Hydrogen in a lens-shaped cavity and an electric field

Hard paraboloids keep an electron to r + z < 2 and r − z < 6, with H = −½∇² − 1/r − 0.2z, in atomic units. Enclose E, the lowest level with L_z = 1, in the 3D continuum.

Bounds are rounded outwards (lower ones down, upper ones up), as are the least and greatest ratios before they are added. Gaps come from the printed numbers.

The cavity runs from z = −3 to 1, so the free atom gives E ≥ −0.125 − 0.2.

With ξ = r + z, η = r − z and ψ = (x + iy) f(ξ)g(η), r(H − ε)ψ/ψ = α(ξ) + β(η) − 1, where
  αf = −ξf″ − 2f′ + (−0.05ξ² − ½εξ)f,
  βg = −ηg″ − 2g′ + (0.05η² − ½εη)g.
For positive f and g that vanish at the wall, min α + min β ≥ 1 proves E ≥ ε, and max α + max β ≤ 1 proves E ≤ ε, since (H − ε)ψ/ψ then has one sign (Barta). Put ξ = 2t in f and η = 6t in g, with derivatives in t from now on. When a quotient's numerator and denominator are expanded in t^j(1 − t)^(n − j), it is a weighted mean of the ratios of their coefficients.

At ε = 1.14:
  αf = −½t f″ − f′ − (1.14t + 0.2t²)f, and a finite α needs f″(1) = −2f′(1),
  f = (1 − t)(45 − 18t − 7t² + 3t³) = 45 − 63t + 11t² + 10t³ − 3t⁴,
  α = (63 − 21.3t − 18.48t² + 11.58t³ − 2.02t⁴ − 0.6t⁵)/(45 − 18t − 7t² + 3t³),
  with ratios 63/45 ≈ 1.4000, 293.7/207 ≈ 1.4188, 526.32/371 ≈ 1.4187, 458.34/324 ≈ 1.4146, 195.5/138 ≈ 1.4167, 32.18/23 ≈ 1.3991.
  15βg = −2.5t g″ − 5g′ − (51.3t − 27t²)g, and a finite β needs g″(1) = −2g′(1),
  g = (1 − t)(5 + 10t − 5t² − 13t³ + 12t⁴ − 3t⁵) = 5 + 5t − 15t² − 8t³ + 25t⁴ − 15t⁵ + 3t⁶,
  β = (−25 − 56.5t + 62t² − 283.5t³ + 846.9t⁴ − 966.6t⁵ + 477.9t⁶ − 81t⁷)/[15(5 + 10t − 5t² − 13t³ + 12t⁴ − 3t⁵)],
  with ratios −25/75 ≈ −0.3333, −231.5/675 ≈ −0.3430, −802/2400 ≈ −0.3342, −1696/4305 ≈ −0.3940, −1672.1/4275 ≈ −0.3911, −879.4/2400 ≈ −0.3664, −252.6/720 ≈ −0.3508, −25.8/90 ≈ −0.2867.
Since 1.399 − 0.394 > 1, E ≥ 1.14.

At ε = 1.2:
  αf = −½t f″ − f′ − (1.2t + 0.2t²)f,
  f = (1 − t)(25 − 9t − 5t² + 2t³) = 25 − 34t + 4t² + 7t³ − 2t⁴,
  α = (34 − 8t − 14.2t² + 7.8t³ − 1.4t⁴ − 0.4t⁵)/(25 − 9t − 5t² + 2t³),
  with ratios 34/25 ≈ 1.3600, 162/116 ≈ 1.3966, 293.8/209 ≈ 1.4057, 257.2/183 ≈ 1.4055, 109.6/78 ≈ 1.4051, 17.8/13 ≈ 1.3692.
  15βg = −2.5t g″ − 5g′ − (54t − 27t²)g,
  g = (1 − t)(3 + 7t − 3t² − 7t³ + 3t⁴ + 2t⁵ − t⁶) = 3 + 4t − 10t² − 4t³ + 10t⁴ − t⁵ − 3t⁶ + t⁷,
  β = (−20 − 32t − 47t² + 101t³ + 122t⁴ − 211t⁵ − 27t⁶ + 108t⁷ − 27t⁸)/[15(3 + 7t − 3t² − 7t³ + 3t⁴ + 2t⁵ − t⁶)],
  with ratios −20/45 ≈ −0.4444, −192/465 ≈ −0.4129, −831/1950 ≈ −0.4262, −1973/4350 ≈ −0.4536, −2598/5670 ≈ −0.4582, −1893/4455 ≈ −0.4249, −855/2085 ≈ −0.4101, −252/540 ≈ −0.4667, −33/60 ≈ −0.5500.
Since 1.406 − 0.410 < 1, E ≤ 1.2.

Polynomials fitted to flatten α and β do better, and are checked exactly. Numerical solutions guide the fits and each ε. The ranges are taken at ε ≈ E, and gaps are relative to the rise 1.30 above the free level. Degree 2 gave no enclosure.
degree | range of α | range of β | lower | upper | relative gap | seconds
3 | 0.20 | 0.78 | 1.04 | 1.68 | 0.49 | 0.1
4 | 0.0042 | 0.17 | 1.11 | 1.26 | 0.12 | 0.2
6 | 7.0e-5 | 0.0049 | 1.1698 | 1.1730 | 0.0025 | 0.08
8 | 4.0e-7 | 2.0e-4 | 1.17133 | 1.17146 | 1.0e-4 | 0.1
11 | 1.0e-11 | 3.2e-7 | 1.17139654 | 1.17139675 | 1.6e-7 | 0.1
15 | 8.9e-15 | 1.6e-10 | 1.17139664412 | 1.17139664424 | 9.2e-11 | 0.2
α and β approach the separation constants 1.402 and −0.402 (uncertified).

Varying the coefficient of z:
coefficient of z | lower | upper
0.2 | 0.69272 | 0.69273
0 | 0.94176 | 0.94177
−0.2 | 1.17139 | 1.17140
−0.4 | 1.38056 | 1.38057
E is concave in that coefficient, so at −0.2 the chords give −1.15 ≤ ⟨z⟩ ≤ −1.04.